Magnetization steps of spins 3/2 on a triangle of triangles

All 9 sites have spin s = 3/2. H = Σ J Sᵢ·Sⱼ over 12 bonds:
J = 1 on 1–2, 1–3, 1–9, 2–3, 3–4, 4–5, 4–6, 5–6, 6–7, 7–8, 7–9, 8–9
Bound the lowest energy E(S) of each total spin. With M the total Sᶻ, which M are provably the ground state's in H − hM?

Bounds on E(S) are rounded outwards (lower ones down, upper ones up). Gaps, steps and percentages come from the printed numbers.

The polarized state has E(27/2) = 12×2.25 = 27. A magnon Σ uᵢS⁻ᵢ lowers this by ε if εuᵢ = Σⱼ J sⱼ(uᵢ − uⱼ). Here Σⱼ J sⱼ is 4.5 on {1,3,4,6,7,9} and 3 on {2,5,8}, which leads to ε(ε − 9/2)³(ε − 15/2)(ε² − (15/2)ε + 27/4)² = 0. The largest ε is 7.5. With each spin split into 2s spins 1/2, magnons are bosons whose hard cores and SᶻSᶻ repulsion (J > 0) only raise the energy, so E(27/2 − k) ≥ 27 − 7.5k, and ε is the saturation field. A mode with this ε has u = 1 on {1,4,7} and −1 on {3,6,9}, and 0 elsewhere.

For S = 9/2, split H − 1.5M into solvable pieces, whose minima add up to a lower bound. S(A) sums the spins on the sites A, and a ⊗ b → c gives the sizes of two spins and of their sum. M′ is a piece's own M:
  S₁·S₉ is least at 3/2 ⊗ 3/2 → 0: −3.75; likewise S₃·S₄ and S₆·S₇
  0.5 S(1,2,3)² − 1.5M′ is least at spin 1/2: 0.5×0.75 − 1.5×(1/2) = −0.375; likewise S(4,5,6)² and S(7,8,9)²
The pieces' fields total 1.5 on every site. Subtract the squares' s(s+1) terms, 16.875. The sum is −3×3.75 − 3×0.375 − 16.875 = −29.25, so at M = S, E(S) ≥ −29.25 + 1.5S.

A moment bound minimizes ⟨H⟩ requiring only ⟨O†O⟩ ≥ 0 for spin polynomials O of a given degree (at degree 3, scalars and vectors on connected sites), and that S² acts as S(S+1) in the moments used. From degree 2 it also uses two facts about a sector's lowest state: ⟨[H, Sᵢ·Sⱼ×Sₖ]⟩ = 0, and ⟨[O, [H, O]]⟩ ≥ 0 for O = Σ c Sᵢ·Sⱼ. At S = 9/2 the sizes are 8 (<0.1 s), 132 (0.1 s) and 446 (0.3 s) moments. Certified bounds on E(S), with the pieces retuned for each S:
S | multiplets | magnons ≥ | pieces ≥ | degree 1 ≥ | degree 2 ≥ | degree 3 ≥ | trial ≤
25/2 | 8 | 19.500 | 19.500 | 8.594 | 19.302 | 19.499 | 19.500
23/2 | 36 | 12.000 | 12.000 | 2.198 | 12.264 | 12.506 | 12.533
21/2 | 120 | 4.500 | 4.500 | −3.530 | 5.886 | 6.158 | 6.209
19/2 | 321 | −3.000 | −1.000 | −8.591 | 0.168 | 0.453 | 0.525
17/2 | 720 | −10.500 | −6.500 | −12.985 | −4.890 | −4.604 | −4.509
15/2 | 1392 | −18.000 | −12.000 | −16.712 | −9.292 | −9.011 | −8.885
13/2 | 2352 | −25.500 | −15.500 | −19.771 | −13.041 | −12.772 | −12.612
11/2 | 3501 | −33.000 | −19.000 | −22.162 | −16.145 | −15.900 | −15.707
9/2 | 4600 | −40.500 | −22.500 | −24.001 | −18.587 | −18.379 | −18.241
7/2 | 5300 | −48.000 | −24.000 | −25.501 | −20.286 | −20.015 | −19.578
5/2 | 5256 | −55.500 | −25.500 | −26.667 | −21.532 | −21.254 | −20.919
3/2 | 4269 | −63.000 | −27.000 | −27.501 | −22.401 | −22.122 | −21.796
1/2 | 2400 | −70.500 | −27.000 | −28.001 | −22.895 | −22.598 | −22.232

Relative to the spectrum's width, about 27 + 22.232 = 49.232, the worst gaps to the trial energies are 98.0% for magnons (at S = 1/2), 11% for pieces (at S = 3/2), 22% for degree 1 (at S = 25/2), 1.4% for degree 2 (at S = 7/2) and 0.89% for degree 3 (at S = 7/2).

M = S is lowest wherever its trial energy − hS is below the lower bound − hS′ of every other spin S′. That proves these steps below saturation:
  M = 1/2 between h = 0 and −22.122 + 22.232 = 0.11
  M = 9/2 between h = −18.241 + 20.015 = 1.774 and −15.9 + 18.241 = 2.341
  M = 11/2 between h = −15.707 + 18.379 = 2.672 and −12.772 + 15.707 = 2.935
  M = 13/2 between h = −12.612 + 15.9 = 3.288 and −9.011 + 12.612 = 3.601
  M = 15/2 between h = −8.885 + 12.772 = 3.887 and −4.604 + 8.885 = 4.281
  M = 17/2 between h = −4.509 + 9.011 = 4.502 and 0.453 + 4.509 = 4.962
  M = 19/2 between h = 0.525 + 4.604 = 5.129 and 6.158 − 0.525 = 5.633
  M = 21/2 between h = 6.209 − 0.453 = 5.756 and 12.506 − 6.209 = 6.297
  M = 23/2 between h = 12.533 − 6.158 = 6.375 and 19.5 − 12.533 = 6.967
  M = 25/2 between h = 19.5 − 12.506 = 6.994 and 27 − 19.5 = 7.5
The widest of these, at 23/27 of the full M, spans 7.9% of the saturation field. The table leaves M = 3/2, 5/2 and 7/2 undecided.